Temple–Kato bounds from the top down for a particle on the 3-sphere

(a) A particle on the unit 3-sphere has H = −∇² + V with V = −(1/4) cos θ − (1/4) cos³θ (ħ²/2m = 1), where θ is the angle from a pole. E₀ < E₁ < … are its levels among functions of θ alone. Starting from a crude lower bound on E₂, enclose E₁ and then E₀.
(b) As in (a), with V = −(1/4) cos θ − 4 cos³θ.

Bounds are rounded outwards (lower ones down, upper ones up), and energy variances are rounded up. Gaps and percentages come from the rounded numbers as printed.

(a) Here ∇²ψ = ψ″ + 2ψ′ cot θ, with weight sin²θ. With c = cos θ ∈ [−1, 1], V = −c³/4 − c/4.

Without V, level n is n(n + 2). Since
  V + 1/2 = −c³/4 − c/4 + 1/2 = (1 − c)[(1/4)(c + 1/2)² + 7/16] ≥ 0
min–max gives E₂ ≥ 8 − 1/2 = 15/2.

Write η for a state's mean energy and σ² for its variance. For χ = −1/20 + c + c²/10, (H − 3)χ = −c⁵/40 − c⁴/4 − c³/80 + c²/4 + c/80 − 1/20. Averaging over the normalized measure, ⟨cⁿ⁺²⟩/⟨cⁿ⟩ = (n + 1)/(n + 4) and odd moments vanish, so ⟨c²⟩ = 1/4, ⟨c⁴⟩ = 1/8, ⟨c⁶⟩ = 5/64, ⟨c⁸⟩ = 7/128 and ⟨c¹⁰⟩ = 21/512. Then
  ‖χ‖² = ⟨c⁴/100 + c³/5 + 99c²/100 − c/10 + 1/400⟩ = 1/800 + 99/400 + 1/400 = 201/800
  (χ, (H − 3)χ) = ⟨−c⁷/400 − c⁶/20 − c⁵/4 + c⁴/40 + 403c³/1600 − c²/200 − 81c/1600 + 1/400⟩ = −1/256 + 1/320 − 1/800 + 1/400 = 3/6400
  ‖(H − 3)χ‖² = ⟨c¹⁰/1600 + c⁹/80 + 101c⁸/1600 − c⁷/160 − 803c⁶/6400 − c⁵/100 + 279c⁴/3200 + 3c³/400 − 159c²/6400 − c/800 + 1/400⟩ = 21/819200 + 707/204800 − 803/81920 + 279/25600 − 159/25600 + 1/400 = 707/819200
so η₁ = 3 + (3/6400)/(201/800) = 1609/536 and σ₁² = (707/819200)/(201/800) − (1/536)² < 0.00344. As (H − E₁)(H − 15/2) ≥ 0, E₁ ≥ 1609/536 − 0.00344/(15/2 − 1609/536) > 3.00110.

Now E₁ ≥ 3 serves in Temple's inequality for the lowest level. For ψ = 1 + c/8, Hψ = −c⁴/32 − c³/4 − c²/32 + c/8. With the same moments,
  ‖ψ‖² = ⟨c²/64 + c/4 + 1⟩ = 1/256 + 1 = 257/256
  (ψ, Hψ) = ⟨−c⁵/256 − c⁴/16 − 65c³/256 − c²/64 + c/8⟩ = −1/128 − 1/256 = −3/256
  ‖Hψ‖² = ⟨c⁸/1024 + c⁷/64 + 33c⁶/512 + c⁵/128 − 63c⁴/1024 − c³/128 + c²/64⟩ = 7/131072 + 165/32768 − 63/8192 + 1/256 = 171/131072
so η = (−3/256)/(257/256) = −3/257 and σ² = (171/131072)/(257/256) − (3/257)² < 0.00117. Thus E₀ ≥ −3/257 − 0.00117/(3 + 3/257) > −0.01207.

Since E₀ ≤ −3/257, also (H + 3/257)(H − E₁) ≥ 0, and χ gives Kato's E₁ ≤ 1609/536 + 0.00344/(1609/536 + 3/257) < 3.00301.

So −0.01207 ≤ E₀ ≤ −0.01167, a gap of 0.082% of the zero-point energy (0.488). Numerically (uncertified) E₀ ≈ −0.011763. On the same scale the lower bound misses it by 0.063%, and the upper by 0.019%. The interval 3.00110 ≤ E₁ ≤ 3.00301, around the numerical 3.002084, is 0.063% of the numerical spacing. Note that η₁ ≈ 3.001866 lies below E₁, so it is no upper bound.

(b) With c = cos θ ∈ [−1, 1], V = −4c³ − c/4.

Without V, level n is n(n + 2). Since
  V + 17/4 = −4c³ − c/4 + 17/4 = (1 − c)[4(c + 1/2)² + 13/4] ≥ 0
min–max gives E₂ ≥ 8 − 17/4 = 15/4.

For χ = −1/3 + c + 2c²/3, (H − 3)χ = −8c⁵/3 − 4c⁴ + 7c³/6 + 37c²/12 + c/12 − 1/3. Averaging over the normalized measure, ⟨cⁿ⁺²⟩/⟨cⁿ⟩ = (n + 1)/(n + 4) and odd moments vanish, so ⟨c²⟩ = 1/4, ⟨c⁴⟩ = 1/8, ⟨c⁶⟩ = 5/64, ⟨c⁸⟩ = 7/128 and ⟨c¹⁰⟩ = 21/512. Then
  ‖χ‖² = ⟨4c⁴/9 + 4c³/3 + 5c²/9 − 2c/3 + 1/9⟩ = 1/18 + 5/36 + 1/9 = 11/36
  (χ, (H − 3)χ) = ⟨−16c⁷/9 − 16c⁶/3 − 7c⁵/3 + 41c⁴/9 + 11c³/4 − 7c²/6 − 13c/36 + 1/9⟩ = −5/12 + 41/72 − 7/24 + 1/9 = −1/36
  ‖(H − 3)χ‖² = ⟨64c¹⁰/9 + 64c⁹/3 + 88c⁸/9 − 232c⁷/9 − 95c⁶/4 + 299c⁵/36 + 1781c⁴/144 − 19c³/72 − 295c²/144 − c/18 + 1/9⟩ = 7/24 + 77/144 − 475/256 + 1781/1152 − 295/576 + 1/9 = 89/768
so η₁ = 3 + (−1/36)/(11/36) = 32/11 and σ₁² = (89/768)/(11/36) − (1/11)² = 2873/7744. As (H − E₁)(H − 15/4) ≥ 0, E₁ ≥ 32/11 − (2873/7744)/(15/4 − 32/11) = 1461/592 > 2.467.

Now E₁ ≥ 12/5 serves in Temple's inequality for the lowest level. For ψ = 1 + c/2, Hψ = −2c⁴ − 4c³ − c²/8 + 5c/4. With the same moments,
  ‖ψ‖² = ⟨c²/4 + c + 1⟩ = 1/16 + 1 = 17/16
  (ψ, Hψ) = ⟨−c⁵ − 4c⁴ − 65c³/16 + c²/2 + 5c/4⟩ = −1/2 + 1/8 = −3/8
  ‖Hψ‖² = ⟨4c⁸ + 16c⁷ + 33c⁶/2 − 4c⁵ − 639c⁴/64 − 5c³/16 + 25c²/16⟩ = 7/32 + 165/128 − 639/512 + 25/64 = 333/512
so η = (−3/8)/(17/16) = −6/17 and σ² = (333/512)/(17/16) − (6/17)² = 4509/9248. Thus E₀ ≥ −6/17 − (4509/9248)/(12/5 + 6/17) = −441/832 > −0.531.

Since E₀ ≤ −6/17, also (H + 6/17)(H − E₁) ≥ 0, and χ gives Kato's E₁ ≤ 32/11 + (2873/7744)/(32/11 + 6/17) < 3.023.

So −0.531 ≤ E₀ ≤ −0.352, a gap of 4.7% of the zero-point energy (3.82). Numerically (uncertified) E₀ ≈ −0.4332. On the same scale the lower bound misses it by 2.6%, and the upper by 2.1%. The interval 2.467 ≤ E₁ ≤ 3.023, around the numerical 2.8953, is 17% of the numerical spacing.